Which excitation classes a density-matrix bound needs: dicyanoacetylene (C₄N₂), (8e, 8o)

The model geometry is linear, with these bond lengths in Å: C1–N1, C4–N2 1.15; C1–C2, C3–C4 1.36; C2–C3 1.22. H is the Coulomb Hamiltonian of 8 electrons in the 8 natural orbitals of a ¹Ag CASSCF/cc-pVDZ solution, with 15 inner orbitals (7 ag, 6 b₁u, 1 b₂u, 1 b₃u) kept full. This finite model is defined by its integrals in double precision, and its lower bounds say nothing about the continuum.

Orbitals (D2h labels; main atomic weights):
1 (b₂g), 2 (b₃g): π(C–N); C1/C4 2p 50%, N 2p 47%
3 (b₂u), 4 (b₃u): π(C–N); N 2p 56%, C1/C4 2p 42%
5 (b₂g), 6 (b₃g): π*(C–N); N 2p 52%, C1/C4 2p 42%
7 (b₂u), 8 (b₃u): π*(C–N); C1/C4 2p 52%, N 2p 43%

The determinant Φ with occupations |22220000⟩ lies at −260.2842 hartree. E is H's lowest singlet eigenvalue, in millihartree (mEh) from there, and −E will be called the correlation energy. If operators are sorted by whether each index is filled or empty in Φ, which classes tighten the lower bound?

Energy bounds are rounded outwards (lower ones down, upper ones up). The gaps and percentages that follow come from the printed numbers.

⟨H⟩ is linear in the one- and two-electron density matrices (the moments), so its minimum under conditions that every state obeys is a lower bound, here certified in interval arithmetic. The minimizing moments are called the optimum. With annihilators a, occupations n = a†a and their total N, ⟨B†B⟩ ≥ 0 for any linear combination B of monomials aa (D), a†a† (Q) or a†a (G). For aaa (T1) or a†aa (T2), the three-electron terms cancel in ⟨B†B + BB†⟩ ≥ 0. The moments are spin-invariant, and obey the sum rules ⟨X(N − 8)⟩ = ⟨XS_z⟩ = 0 for X = 1 or a†a.

Full CI (468 ¹Ag functions) gives a state Ψ with the leading weights |22220000⟩ 0.879, |21120110⟩ 0.017, |12211001⟩ 0.017, |22111100⟩ 0.0078, |11221100⟩ 0.0061, |22202000⟩ 0.0060 and occupations 1.939, 1.939, 1.932, 1.932, 0.071, 0.071, 0.057, 0.057. Ψ proves E ≤ −164.815 and is numerically exact, so a lower bound's gap to that is its own slack. DQG gives E ≥ −171.93 in 0.2 s, a gap of 7.115 mEh, or 4.3% of the correlation energy.

Write o for an annihilator on the filled orbitals 1, 2, 3 and 4, and v for one on the empty 5, 6, 7 and 8. The column Φ has ⟨B†B⟩, or ⟨B†B + BB†⟩, in Φ for a monomial B on distinct spin orbitals. Moments are uncertified. Barring one class of monomials from the B of DQG gives:
class | monomials | Φ | E ≥ without it | factor on the gap
oo (D) | C(8,2) = 28 | 1 | −174.62 | ×1.38
ov (D) | 8×8 = 64 | 0 | −172.32 | ×1.05
vv (D) | C(8,2) = 28 | 0 | −174.63 | ×1.38
o†o† (Q) | C(8,2) = 28 | 0 | −174.25 | ×1.33
o†v† (Q) | 8×8 = 64 | 0 | −172.06 | ×1.02
v†v† (Q) | C(8,2) = 28 | 1 | −174.25 | ×1.33
o†o (G) | 8×8 = 64 | 0 | −2278 | ×297
o†v (G) | 8×8 = 64 | 0 | −668 | ×70.7
v†o (G) | 8×8 = 64 | 1 | −665 | ×70.3
v†v (G) | 8×8 = 64 | 0 | −2322 | ×303

Without vv, the optimum violates D, for example on orbitals 3, 4 [π(C–N)] and 5, 6, 7, 8 [π*(C–N)]. Take B₁ = a₄↑a₃↑, B₂ = a₆↑a₅↑ and B₃ = a₈↑a₇↑.
rounded mean of | Ψ | optimum
B₁†B₁ = n₃↑n₄↑ | 0.9360 | 0.9357
B₂†B₂ = n₅↑n₆↑ | 0.0038 | 0.0042
B₃†B₃ = n₇↑n₈↑ | 0.0026 | 0.0038
B₁†B₂ = a†₃↑a†₄↑a₆↑a₅↑ | −0.0341 | −0.0663
B₁†B₃ = a†₃↑a†₄↑a₈↑a₇↑ | −0.0282 | −0.0469
B₂†B₃ = a†₅↑a†₆↑a₈↑a₇↑ | 0.0021 | −0.0009
For B = B₁ + 7B₂ + 6B₃, the last column gives ⟨B†B⟩ = 0.9357 + 49×0.0042 + 36×0.0038 − 14×0.0663 − 12×0.0469 − 84×0.0009 = −0.2883, against 0.5764 in Ψ.

Without o†o†, the optimum violates Q, for example on orbitals 3 [π(C–N)] and 6, 7 [π*(C–N)]. Take B₁ = a†₇↑a†₇↓, B₂ = a†₆↑a†₆↓ and B₃ = a†₃↑a†₃↓.
rounded mean of | Ψ | optimum
B₁†B₁ = (1−n₇↑)(1−n₇↓) = 1 − n₇↑ − n₇↓ + n₇↑n₇↓ | 0.9512 | 0.9552
B₂†B₂ = (1−n₆↑)(1−n₆↓) = 1 − n₆↑ − n₆↓ + n₆↑n₆↓ | 0.9421 | 0.9446
B₃†B₃ = (1−n₃↑)(1−n₃↓) = 1 − n₃↑ − n₃↓ + n₃↑n₃↓ | 0.0119 | 0.0138
B₁†B₂ = a₇↓a₇↑a†₆↑a†₆↓ = a†₆↑a†₆↓a₇↓a₇↑ | 0.0096 | 0.0104
B₁†B₃ = a₇↓a₇↑a†₃↑a†₃↓ = a†₃↑a†₃↓a₇↓a₇↑ | −0.0633 | −0.0733
B₂†B₃ = a₆↓a₆↑a†₃↑a†₃↓ = a†₃↑a†₃↓a₆↓a₆↑ | −0.0796 | −0.1005
For B = B₁ + B₂ + 10B₃, the last column gives ⟨B†B⟩ = 0.9552 + 0.9446 + 100×0.0138 + 2×0.0104 − 20×0.0733 − 20×0.1005 = −0.1754, against 0.2445 in Ψ.

Without v†v, the optimum violates G, for example on orbitals 5, 6, 7, 8 [π*(C–N)]. Take B₁ = a†₅↑a₆↑ and B₂ = a†₈↓a₇↓.
rounded mean of | Ψ | optimum
B₁†B₁ = (1−n₅↑)n₆↑ = n₆↑ − n₅↑n₆↑ | 0.032 | 0.081
B₂†B₂ = n₇↓(1−n₈↓) = n₇↓ − n₇↓n₈↓ | 0.026 | 0.065
B₁†B₂ = a†₆↑a₅↑a†₈↓a₇↓ = a†₆↑a†₈↓a₇↓a₅↑ | −0.002 | 0.399
In the last column the cross term's size exceeds the Cauchy–Schwarz limit √(0.081×0.065) = 0.073. For B = B₁ − B₂, ⟨B†B⟩ = 0.081 + 0.065 − 2×0.399 = −0.652, against 0.062 in Ψ.

Now add one three-index class to DQG. An eigenvalue is the least value of a condition's mean square over B with coefficients of norm 1, here at the DQG optimum (– if above −10⁻⁵).
class | monomials | Φ | eigenvalue | E ≥ | gap closed
ooo (T1) | C(8,3) = 56 | 1 | – | −171.93 | 0%
oov (T1) | C(8,2)×8 = 224 | 0 | −0.0092 | −170.24 | 24%
ovv (T1) | 8×C(8,2) = 224 | 0 | −0.012 | −170.19 | 24%
vvv (T1) | C(8,3) = 56 | 1 | – | −171.93 | 0%
o†oo (T2) | 8×C(8,2) = 224 | 0 | – | −171.93 | 0%
o†ov (T2) | 8×8×8 = 512 | 0 | −0.0067 | −170.21 | 24%
o†vv (T2) | 8×C(8,2) = 224 | 1 | – | −171.93 | 0%
v†oo (T2) | 8×C(8,2) = 224 | 1 | – | −171.93 | 0%
v†ov (T2) | 8×8×8 = 512 | 0 | −0.0083 | −169.96 | 28%
v†vv (T2) | 8×C(8,2) = 224 | 0 | – | −171.93 | 0%

Within v†ov, the DQG optimum violates T2, for example on orbitals 1, 4 [π(C–N)] and 5, 7, 8 [π*(C–N)]. Take B₁ = a†₇↓a₅↑a₁↑ and B₂ = a†₇↓a₈↑a₄↑ (braces are anticommutators).
rounded mean of | Ψ | DQG
{B₁†, B₁} = n₁↑n₅↑(1−n₇↓) + (1−n₁↑)(1−n₅↑)n₇↓ = n₇↓ + n₁↑n₅↑ − n₁↑n₇↓ − n₅↑n₇↓ | 0.0178 | 0.0257
{B₂†, B₂} = n₄↑(1−n₇↓)n₈↑ + (1−n₄↑)n₇↓(1−n₈↑) | 0.0137 | 0.0047
{B₁†, B₂} = [(1−n₇↓) + n₇↓]a†₁↑a†₅↑a₈↑a₄↑ = a†₁↑a†₅↑a₈↑a₄↑ | −0.0146 | −0.0128
In the last column the cross term's size exceeds the Cauchy–Schwarz limit √(0.0257×0.0047) = 0.0110. For B = B₁ + 2B₂, ⟨B†B + BB†⟩ = 0.0257 + 4×0.0047 − 4×0.0128 = −0.0067, against 0.0142 in Ψ. Alone, this 2×2 block gains next to nothing.

Two classes in the same B also bring their cross terms. The best six of the 21 pairs within T1 or T2:
pair | their separate shares | E ≥ | gap closed
o†ov with v†ov | 24% and 28% | −169.48 | 34%
o†ov with v†vv | 24% and 0% | −169.52 | 34%
o†oo with v†ov | 0% and 28% | −169.56 | 33%
o†vv with v†ov | 0% and 28% | −169.64 | 32%
oov with ovv | 24% and 24% | −169.65 | 32%
v†ov with v†vv | 28% and 0% | −169.85 | 29%

Across o†ov and v†ov, the DQG optimum violates T2, for example on orbitals 1, 2, 4 [π(C–N)] and 5, 7, 8 [π*(C–N)]. Take B₁ = a†₂↓a₈↑a₁↑, B₂ = a†₂↓a₅↑a₄↑ and B₃ = a†₇↓a₈↑a₄↑.
rounded mean of | Ψ | DQG
{B₁†, B₁} = n₁↑(1−n₂↓)n₈↑ + (1−n₁↑)n₂↓(1−n₈↑) = n₂↓ − n₁↑n₂↓ + n₁↑n₈↑ − n₂↓n₈↑ | 0.0166 | 0.0138
{B₂†, B₂} = (1−n₂↓)n₄↑n₅↑ + n₂↓(1−n₄↑)(1−n₅↑) | 0.0154 | 0.0099
{B₃†, B₃} = n₄↑(1−n₇↓)n₈↑ + (1−n₄↑)n₇↓(1−n₈↑) | 0.0137 | 0.0047
{B₁†, B₂} = [(1−n₂↓) + n₂↓]a†₁↑a†₈↑a₅↑a₄↑ = a†₁↑a†₈↑a₅↑a₄↑ | −0.0150 | −0.0118
{B₁†, B₃} = [n₈↑ + (1−n₈↑)]a†₁↑a†₇↓a₄↑a₂↓ = a†₁↑a†₇↓a₄↑a₂↓ | 0.0002 | −0.0015
{B₂†, B₃} = [n₄↑ + (1−n₄↑)]a†₅↑a†₇↓a₈↑a₂↓ = a†₅↑a†₇↓a₈↑a₂↓ | 0.0000 | −0.0014
For B = 2B₁ + 2B₂ + B₃, the last column gives ⟨B†B + BB†⟩ = 4×0.0138 + 4×0.0099 + 0.0047 − 8×0.0118 − 4×0.0015 − 4×0.0014 = −0.0065, against 0.0225 in Ψ. Alone, this 3×3 block gains next to nothing.

Across o†ov and v†vv, the DQG optimum violates T2, for example on orbitals 1, 2, 3 [π(C–N)] and 6, 7, 8 [π*(C–N)]. Take B₁ = a†₁↓a₇↑a₃↑, B₂ = a†₈↓a₇↑a₆↑ and B₃ = a†₁↓a₆↑a₂↑.
rounded mean of | Ψ | DQG
{B₁†, B₁} = (1−n₁↓)n₃↑n₇↑ + n₁↓(1−n₃↑)(1−n₇↑) = n₁↓ − n₁↓n₃↑ − n₁↓n₇↑ + n₃↑n₇↑ | 0.0178 | 0.0221
{B₂†, B₂} = n₆↑n₇↑(1−n₈↓) + (1−n₆↑)(1−n₇↑)n₈↓ | 0.0196 | 0.0184
{B₃†, B₃} = (1−n₁↓)n₂↑n₆↑ + n₁↓(1−n₂↑)(1−n₆↑) | 0.0137 | 0.0077
{B₁†, B₂} = [n₇↑ + (1−n₇↑)]a†₃↑a†₈↓a₆↑a₁↓ = a†₃↑a†₈↓a₆↑a₁↓ | 0.0072 | 0.0055
{B₁†, B₃} = [(1−n₁↓) + n₁↓]a†₃↑a†₇↑a₆↑a₂↑ = a†₃↑a†₇↑a₆↑a₂↑ | 0.0146 | 0.0128
{B₂†, B₃} = −[n₆↑ + (1−n₆↑)]a†₁↓a†₇↑a₈↓a₂↑ = −a†₁↓a†₇↑a₈↓a₂↑ | 0.0062 | 0.0112
For B = B₁ + B₂ − 2B₃, the last column gives ⟨B†B + BB†⟩ = 0.0221 + 0.0184 + 4×0.0077 + 2×0.0055 − 4×0.0128 − 4×0.0112 = −0.0137, against 0.0234 in Ψ. Alone, this 3×3 block gains next to nothing.

From the best pair, classes are added according to the eigenvalue that they expose at the last optimum.
added | eigenvalue | spin-adapted operators | E ≥ | gap over −E | DQG gap closed | seconds
o†ov, v†ov | −0.0091 | 384 | −169.48 | 2.8% | 34% | 0.5
v†vv | −0.00075 | 472 | −169.24 | 2.7% | 38% | 0.8
v†oo | −0.0017 | 560 | −166.699 | 1.1% | 74% | 1.1
o†oo | −0.00035 | 648 | −166.518 | 1.0% | 76% | 1.5
o†vv, ooo, oov, ovv, vvv | not calculated | 960 | −166.468 | 1.0% | 77% | 2.1

With 40% of the operators, o†ov and v†ov bring 45% of what all of T1 and T2 bring.